Anticommuting sets for the transverse-field Ising model on two triangles that share a side

Each site has a spin ½ with Pauli matrices X, Y, Z, and a string is a product of these. Enclose the lowest eigenvalue E₀ of
  (a) H = Z₁Z₂ + Z₁Z₃ + Z₂Z₃ + Z₂Z₄ + Z₃Z₄ − 2X₁ − 4X₂ − 4X₃ − 2X₄
  (b) H = −4Z₁Z₂ − 4Z₁Z₃ − 2Z₂Z₃ − 4Z₂Z₄ − 4Z₃Z₄ − 5X₁ − 3X₂ − 3X₃ − 5X₄
  (c) H = 3Z₁Z₂ + 3Z₁Z₃ + Z₂Z₃ + 3Z₂Z₄ + 3Z₃Z₄ − 3X₁ − X₂ − X₃ − 3X₄

Bounds are rounded outwards (lower ones down, upper ones up). Percentages come from the rounded numbers as printed.

(a) Giving each term its own lowest eigenvalue, E₀ ≥ −17. These terms anticommute:
  Z₁Z₂ with X₁, X₂
  Z₁Z₃ with X₁, X₃
  Z₂Z₃ with X₂, X₃
  Z₂Z₄ with X₂, X₄
  Z₃Z₄ with X₃, X₄
A sum Σ aP of mutually anticommuting strings squares to Σ a², so it is at least −√(Σ a²). Splitting the terms into such groups,
  −2X₁ + Z₁Z₂ ≥ −√(4 + 1) = −√5
  −4X₂ + Z₂Z₃ ≥ −√(16 + 1) = −√17
  −4X₃ + Z₁Z₃ ≥ −√(16 + 1) = −√17
  −2X₄ + Z₂Z₄ ≥ −√(4 + 1) = −√5
  Z₃Z₄ ≥ −1
and E₀ ≥ −1 − 2√5 − 2√17 ≥ −13.7184.

Putting a = ⟨P⟩ gives Σ⟨P⟩² ≤ 1 on any such set. These inequalities can be added with weights, even where the sets overlap. The weighted sets
  5 × {Z₁Z₂, X₁}
  1 × {Z₁Z₂, X₂}
  6 × {Z₁Z₃, X₃}
  6 × {Z₂Z₃, X₂}
  3 × {Z₂Z₄, X₂}
  3 × {Z₂Z₄, X₄}
  4 × {Z₃Z₄, X₃}
  2 × {Z₃Z₄, X₄}
add up to 6⟨Z₁Z₂⟩² + 6⟨Z₁Z₃⟩² + 6⟨Z₂Z₃⟩² + 6⟨Z₂Z₄⟩² + 6⟨Z₃Z₄⟩² + 5⟨X₁⟩² + 10⟨X₂⟩² + 10⟨X₃⟩² + 5⟨X₄⟩² ≤ 30. By Cauchy–Schwarz, with each squared coupling divided by its coefficient in that sum,
  ⟨H⟩² ≤ 30·(1/6 + 1/6 + 1/6 + 1/6 + 1/6 + 4/5 + 16/10 + 16/10 + 4/5) = 169,
so E₀ ≥ −13.

For an upper bound, take these blocks side by side (unnormalized, with Z = 1 on ↑):
  3|↑↑↑⟩ + 4|↑↑↓⟩ + 4|↑↓↑⟩ + 4|↑↓↓⟩ + 4|↓↑↑⟩ + 4|↓↑↓⟩ + 4|↓↓↑⟩ + 3|↓↓↓⟩ on sites 1, 2 and 3, with ⟨X₁⟩ = ⟨X₂⟩ = ⟨X₃⟩ = 56/57, ⟨Z₂⟩ = ⟨Z₃⟩ = 0, ⟨Z₁Z₂⟩ = ⟨Z₁Z₃⟩ = ⟨Z₂Z₃⟩ = −7/57
  |↑⟩ + |↓⟩ on site 4, with ⟨X₄⟩ = 1, ⟨Z₄⟩ = 0
A term's mean is the product of its parts' means in the blocks. This gives ⟨H⟩ = −7/57 − 7/57 − 7/57 − 2·(56/57) − 4·(56/57) − 4·(56/57) − 2 = −695/57 ≤ −12.1929.

Hence −13 ≤ E₀ ≤ −12.1929, a gap of 6.6% of the trial energy's depth below the spectrum's mean (at 0). Numerically (uncertified) E₀ ≈ −12.3434, so the lower bound has 81% of the slack. In the numerical ground state the sets have Σ⟨P⟩² ≈ 0.97, 0.97, 0.97, 0.95, 0.97, 0.97, 0.97, 0.97. Equality in the bound would need, among other things, ⟨Z₂Z₃⟩ ≈ −0.38, ⟨Z₁Z₂⟩ ≈ −0.38 and ⟨Z₁Z₃⟩ ≈ −0.38, where that state has −0.06, −0.15 and −0.15.

(b) Term by term, E₀ ≥ −34. Grouping the terms,
  −5X₁ − 4Z₁Z₂ ≥ −√(25 + 16) = −√41
  −3X₂ − 4Z₂Z₄ ≥ −√(9 + 16) = −5
  −3X₃ − 4Z₁Z₃ ≥ −√(9 + 16) = −5
  −5X₄ − 4Z₃Z₄ ≥ −√(25 + 16) = −√41
  −2Z₂Z₃ ≥ −2
and E₀ ≥ −12 − 2√41 ≥ −24.8063.

The weighted sets
  4 × {Z₁Z₂, X₁}
  2 × {Z₁Z₃, X₁}
  2 × {Z₁Z₃, X₃}
  2 × {Z₂Z₃, X₂}
  1 × {Z₂Z₄, X₂}
  3 × {Z₂Z₄, X₄}
  1 × {Z₃Z₄, X₃}
  3 × {Z₃Z₄, X₄}
add up to 4⟨Z₁Z₂⟩² + 4⟨Z₁Z₃⟩² + 2⟨Z₂Z₃⟩² + 4⟨Z₂Z₄⟩² + 4⟨Z₃Z₄⟩² + 6⟨X₁⟩² + 3⟨X₂⟩² + 3⟨X₃⟩² + 6⟨X₄⟩² ≤ 18. By Cauchy–Schwarz,
  ⟨H⟩² ≤ 18·(16/4 + 16/4 + 4/2 + 16/4 + 16/4 + 25/6 + 9/3 + 9/3 + 25/6) = 582,
so E₀ ≥ −√582 ≥ −24.1247.

For an upper bound, take these blocks side by side:
  3|↑⟩ + |↓⟩ on site 1, with ⟨X₁⟩ = 3/5, ⟨Z₁⟩ = 4/5
  5|↑⟩ + |↓⟩ on site 2, with ⟨X₂⟩ = 5/13, ⟨Z₂⟩ = 12/13
  5|↑⟩ + |↓⟩ on site 3, with ⟨X₃⟩ = 5/13, ⟨Z₃⟩ = 12/13
  3|↑⟩ + |↓⟩ on site 4, with ⟨X₄⟩ = 3/5, ⟨Z₄⟩ = 4/5
This gives ⟨H⟩ = −4·(4/5)·(12/13) − 4·(4/5)·(12/13) − 2·(12/13)·(12/13) − 4·(12/13)·(4/5) − 4·(12/13)·(4/5) − 5·(3/5) − 3·(5/13) − 3·(5/13) − 5·(3/5) ≤ −21.8272.

Hence −24.1247 ≤ E₀ ≤ −21.8272, a gap of 11% of the trial energy's depth below the spectrum's mean (at 0). Numerically E₀ ≈ −22.4461, so the lower bound has 73% of the slack. In the ground state the sets have Σ⟨P⟩² ≈ 0.92, 0.92, 0.77, 0.88, 0.77, 0.92, 0.77, 0.92. Equality in the bound would need, among other things, ⟨X₂⟩ ≈ 0.75, ⟨X₃⟩ ≈ 0.75 and ⟨Z₁Z₂⟩ ≈ 0.75, where that state has 0.49, 0.49 and 0.73.

(c) Term by term, E₀ ≥ −21. Grouping the terms,
  −3X₁ + 3Z₁Z₂ ≥ −√(9 + 9) = −3√2
  −X₂ + 3Z₂Z₄ ≥ −√(1 + 9) = −√10
  −X₃ + 3Z₁Z₃ ≥ −√(1 + 9) = −√10
  −3X₄ + 3Z₃Z₄ ≥ −√(9 + 9) = −3√2
  Z₂Z₃ ≥ −1
and E₀ ≥ −1 − 6√2 − 2√10 ≥ −15.8099.

The weighted sets
  6 × {Z₁Z₂, X₁}
  4 × {Z₁Z₃, X₁}
  2 × {Z₁Z₃, X₃}
  2 × {Z₂Z₃, X₂}
  1 × {Z₂Z₄, X₂}
  5 × {Z₂Z₄, X₄}
  1 × {Z₃Z₄, X₃}
  5 × {Z₃Z₄, X₄}
add up to 6⟨Z₁Z₂⟩² + 6⟨Z₁Z₃⟩² + 2⟨Z₂Z₃⟩² + 6⟨Z₂Z₄⟩² + 6⟨Z₃Z₄⟩² + 10⟨X₁⟩² + 3⟨X₂⟩² + 3⟨X₃⟩² + 10⟨X₄⟩² ≤ 26. By Cauchy–Schwarz,
  ⟨H⟩² ≤ 26·(9/6 + 9/6 + 1/2 + 9/6 + 9/6 + 9/10 + 1/3 + 1/3 + 9/10) = 3497/15,
so E₀ ≥ −15.2688.

For an upper bound, take these blocks side by side:
  4|↑⟩ + |↓⟩ on site 1, with ⟨X₁⟩ = 8/17, ⟨Z₁⟩ = 15/17
  |↑⟩ + 7|↓⟩ on site 2, with ⟨X₂⟩ = 7/25, ⟨Z₂⟩ = −24/25
  |↑⟩ + 7|↓⟩ on site 3, with ⟨X₃⟩ = 7/25, ⟨Z₃⟩ = −24/25
  4|↑⟩ + |↓⟩ on site 4, with ⟨X₄⟩ = 8/17, ⟨Z₄⟩ = 15/17
This gives ⟨H⟩ = 3·(15/17)·(−24/25) + 3·(15/17)·(−24/25) + (−24/25)·(−24/25) + 3·(−24/25)·(15/17) + 3·(−24/25)·(15/17) − 3·(8/17) − 7/25 − 7/25 − 3·(8/17) ≤ −12.6266.

Hence −15.2688 ≤ E₀ ≤ −12.6266, a gap of 21% of the trial energy's depth below the spectrum's mean (at 0). Numerically E₀ ≈ −12.8015, so the lower bound has 93% of the slack. In the ground state the sets have Σ⟨P⟩² ≈ 0.94, 0.94, 0.82, 0.90, 0.82, 0.94, 0.82, 0.94. Equality in the bound would need, among other things, ⟨Z₂Z₃⟩ ≈ −0.85, ⟨X₂⟩ ≈ 0.57 and ⟨X₃⟩ ≈ 0.57, where that state has 0.88, 0.37 and 0.37.